Josephson array at offset charge 1/2 on the face-centred cubic lattice: moment bootstrap

On the infinite face-centred cubic lattice, each site has a phase θ and an integer charge n = −i∂/∂θ. A site has 12 neighbours. With ν = n − 1/2 and θ_ij = θ_i − θ_j,
H = ½ Σ ν_i² − 0.1 Σ_⟨ij⟩ cos θ_ij.
Bound the ground-state energy per site, e.

Bounds and proved ranges are rounded outwards (lower ends down, upper ends up). Gaps come from the rounded bounds.

A first lower bound is an uncertainty relation. Let C + iS = 0.1 Σ_j exp i(θ − θ_j) around a site, so that C² + S² ≤ 1.44. For A = ν − i(1/2)S, A†A ≥ 0 reads ν² ≥ ½C − ¼S². A site's energy is at least ½ν² − ½C ≥ (1/8)C² − ¼C − 0.18, so e ≥ −0.305. Using instead ν² ≥ 1/4 and C ≤ 1.2 gives −0.475.

Trial states give the upper bounds −0.1161 from a mean-field product with ⟨n⟩ = 0.50 and |⟨exp iθ⟩| = 0.72; −0.1174 from a product of clusters of 4 sites.

The bootstrap works with the moments of a large periodic lattice's ground state, which stays a ground state when averaged over the space group, complex conjugation, the global phase and (θ, ν) → (−θ, −ν). Let 1 be a neighbour of site 0, with a prime for another such neighbour, and average over the choices. Products are Weyl-ordered. Then
e = ½⟨ν²⟩ − 0.6⟨cos(θ₀ − θ₁)⟩.
Minimizing this under constraints that the ground state obeys gives a lower bound. For any operators O, the matrix ⟨O†O′⟩ is positive (positivity), and ⟨[H, O]⟩ = 0 (stationarity). As no O can lower the energy, the matrix G(O, O′) = ½⟨O†[H, O′] + O′†[H, O]⟩ is positive too (stability). For example,
⟨[H, ν₀ exp i(θ₀ − θ₁)]⟩ = −0.05 − 0.55⟨cos(θ₁ − θ₁′)⟩ − ⟨ν₀ν₁ cos(θ₀ − θ₁)⟩ + ⟨ν₀² cos(θ₀ − θ₁)⟩ + 0.05⟨cos(2θ₀ − 2θ₁)⟩ + 0.55⟨cos(2θ₀ − θ₁ − θ₁′)⟩ = 0
G(ν, ν) = 0.6⟨cos(θ₀ − θ₁)⟩
G(exp(iθ), exp(iθ)) = 1/2
G(ν exp(iθ), ν exp(iθ)) = 1/8 + (3/2)⟨ν²⟩ + 0.6⟨cos(θ₀ − θ₁)⟩
G(exp(iθ), ν exp(iθ)) = 1/4 + ⟨ν²⟩

The first rung is positivity for the operators 1, ν₀, and ν_j and exp ±iθ_0j for the 12 neighbours j of site 0. Later rungs add stationarity and stability, which grow with the moments in use, and these groups of operators (not counting any that the first rung has):
phases (13 operators): exp iθ within one step
doubles (24 operators): exp 2iθ_ij on bonds at site 0
kicks (74 operators): exp iθ_i times 1, ν_i, ν_j or exp iθ_ij on the same bonds
currents (48 operators): ν_i exp ±iθ_ij there
integers: ⟨O†N(N − 1)O′⟩ is positive for phase factors O, as N = n₀ or n₀ + n_j is a whole number
Each dual certificate is checked in interval arithmetic. Its residual is controlled by a priori bounds from ⟨ν²⟩ ≤ 1.5, which holds because e is at most the energy of n = 0.

Each row keeps the earlier constraints. Where there was a choice, the first column shows the gap that each candidate would leave, and the best was taken. Gaps to −0.1174 are relative to the best trial state's gain over the state n = 0, which is 1/8 + 0.1174 = 0.2424.
gap if added | added | moments | largest matrix | e ≥ | gap | seconds (other candidates excluded)
– | first rung | 14 | 38 | −0.2134 | 40% | 0.02
phases 40%, doubles 28%, kicks 18%, currents 19%, integers 40%, stationarity 40%, stability 40% | kicks | 44 | 74 | −0.1617 | 18% | 0.09
phases 18%, doubles 18%, currents 18%, integers 18%, stationarity 18%, stability 18% | stationarity | 44 | 74 | −0.1606 | 18% | 0.1
phases 18%, doubles 18%, currents 17%, integers 18%, stability 18% | currents | 58 | 86 | −0.1586 | 17% | 0.2
phases 17%, doubles 16%, integers 14%, stability 14% | stability | 258 | 86 | −0.1523 | 14% | 2
phases 14%, doubles 14%, integers 12% | integers | 335 | 86 | −0.1475 | 12% | 2
phases 12%, doubles 12% | doubles | 428 | 110 | −0.1458 | 12% | 3
– | phases | 428 | 110 | −0.1458 | 12% | 3
The last rung has 34 stationarity equations. Its gap is 15% without currents, 14% without integers, 14% without stability, 13% without stationarity and still 12% without any one of doubles, kicks or phases.

Some optimal moments of the first and last rungs follow. They are uncertified, and quantities at an optimum use their unrounded values. Extremizing a moment on the last rung, with the energy held below the best trial state's, proves a range for it. A dash marks a first-rung moment that isn't in e.
moment | first rung | last rung | proved range
⟨ν²⟩ | 0.25 | 0.38 | 0.33 to 0.50
⟨cos(θ₀ − θ₁)⟩ | 0.57 | 0.56 | 0.47 to 0.61
⟨ν₀ν₁⟩ | – | −0.03 | −0.07 to 0.05
⟨cos(2θ₀ − 2θ₁)⟩ | – | 0.09 | 0.02 to 0.14
At the last optimum, G(exp(iθ), ν exp(iθ))² ≤ G(exp(iθ), exp(iθ)) G(ν exp(iθ), ν exp(iθ)) reads 0.632² ≤ 0.500 × 1.04. In all, −0.1458 ≤ e ≤ −0.1174. Fitted to the last rung's moments, the operator A ≈ ν₀ − 0.11i Σ_j sin θ_0j + 0.011i Σ_j sin 2θ_0j has ⟨A†A⟩ = 0.012 before rounding, against 0.38 for its first term alone, so its square is a nearly tight constraint.

With kicks, stationarity, currents, stability and integers added, at other Josephson couplings:
factor | e ≥ | trial state's e | ⟨ν²⟩
1/4 | 0.0725 | 0.0813 | 0.252 to 0.289
1/2 | 0.007 | 0.026 | 0.263 to 0.353
2 | −0.522 | −0.493 | 0.54 to 0.70
4 | −1.404 | −1.358 | 0.86 to 1.01